Inner projections for two anyons with statistics parameter 3/4 in a trap, with inverse-quartic repulsion

Two anyons in a plane gain the phase exp(iπα), α = 3/4, on exchange, and their wavefunction vanishes at contact. They have H = ½(p₁² + p₂² + r₁² + r₂²) + V in oscillator units, with V = 80/r⁴ at distance r. E is the second level with relative angular momentum −2 + α and an unexcited centre of mass.

Bounds are rounded outwards (lower ones down, upper ones up). Gaps come from the printed numbers.

Write the state as f(r) times the free r^(5/4) exp(−r²/4). On f, H = 13/4 + K + V, and means ⟨…⟩ have the weight r^(7/2) exp(−r²/2). Here Krᵏ = k rᵏ − k(k + 5/2) rᵏ⁻², so Kr = −(7/2)/r + r, Kr² = −9 + 2r², Kr³ = −(33/2)r + 3r³ and Kr⁴ = −26r² + 4r⁴. Its levels are 0, 2, 4, 6, 8, … ⟨Krᵏ⟩ = 0 and ⟨r⟩ = μ = √2 Γ(11/4)/Γ(9/4) ≈ 2.007553 give ⟨r⁻¹⟩ = (2/7)μ, ⟨r²⟩ = 9/2, ⟨r³⟩ = (11/2)μ, ⟨r⁴⟩ = 117/4, ⟨r⁵⟩ = (165/4)μ, ⟨r⁶⟩ = 1989/8, ⟨r⁷⟩ = (3135/8)μ, ⟨r⁸⟩ = 41769/16, ⟨r⁹⟩ = (72105/16)μ, ⟨r¹⁰⟩ = 1044225/32, ⟨r¹¹⟩ = (1946835/32)μ and ⟨r¹²⟩ = 30282525/64.

Schwarz's inequality gives V ≥ |g⟩⟨g|/⟨g²/V⟩ for any g. Choosing g = (K − ε)f makes this weaker repulsion solvable: it lifts as many of K's levels above ε as the quadratic form G = ⟨fg⟩ + ⟨g²/V⟩ has negative directions. Try f = 1 − (2/9)r², with Kf = 2 − (4/9)r² and 1/V = r⁴/80:
⟨f²⟩ = ⟨1 − (4/9)r² + (4/81)r⁴⟩ = 1 − 2 + 13/9 = 4/9
⟨r⁴f²⟩ = ⟨r⁴ − (4/9)r⁶ + (4/81)r⁸⟩ = 117/4 − 221/2 + 1547/12 = 143/3.
So G = (143/240)(ε − 2)² − (4/9)(ε − 2), negative from 2.000 to 2.746. Hence E − 13/4 ≥ 2.745.

At ε = 4.669, two of three levels must be lifted:
f = 1 − 0.4121r + 0.030637r² − 0.035867r³ + 0.010089r⁴
g ≈ 1.44235/r − 4.94473 + 2.1038r − 0.344084r² + 0.059862r³ − 0.00674954r⁴ (used unrounded)
⟨fg⟩ ≈ −0.3081
⟨g²/V⟩ ≈ 0.1420;
f = 1 − 3.8927r + 5.2654r² − 2.8786r³ + 0.48325r⁴
g ≈ 13.6245/r − 52.0576 + 61.7792r − 26.6179r² + 4.80438r³ − 0.323294r⁴ (used unrounded)
⟨fg⟩ ≈ −4.10567
⟨g²/V⟩ ≈ 4.10463.
G ≈ [[−0.1661, 3.43×10⁻⁷], [3.43×10⁻⁷, −0.00104]] is negative definite, so E − 13/4 ≥ 4.669. Bazley's projection on 2, 3, 4, 8 and 16 of K's eigenfunctions gives 4.000, 4.320, 4.542, 4.6706 and 4.67150.

Building f from the first n of 1, r, r², …, with Rayleigh–Ritz in the same, encloses E − 13/4. Gaps are relative to V's shift of this level, about 2.67.
n | lower | upper | gap | time
3 | 3.99 | 23.09 | 715% | 10 ms
4 | 3.99 | 6.50 | 94% | 20 ms
6 | 4.670 | 4.682 | 0.45% | 20 ms
8 | 4.67125 | 4.67205 | 0.030% | 30 ms
12 | 4.671718 | 4.671744 | 0.00097% | 60 ms
16 | 4.6717322 | 4.6717339 | 6.4×10⁻⁵% | 0.12 s
24 | 4.671732578 | 4.671732594 | 6.0×10⁻⁷% | 0.22 s
So 7.921732578 ≤ E ≤ 7.921732594.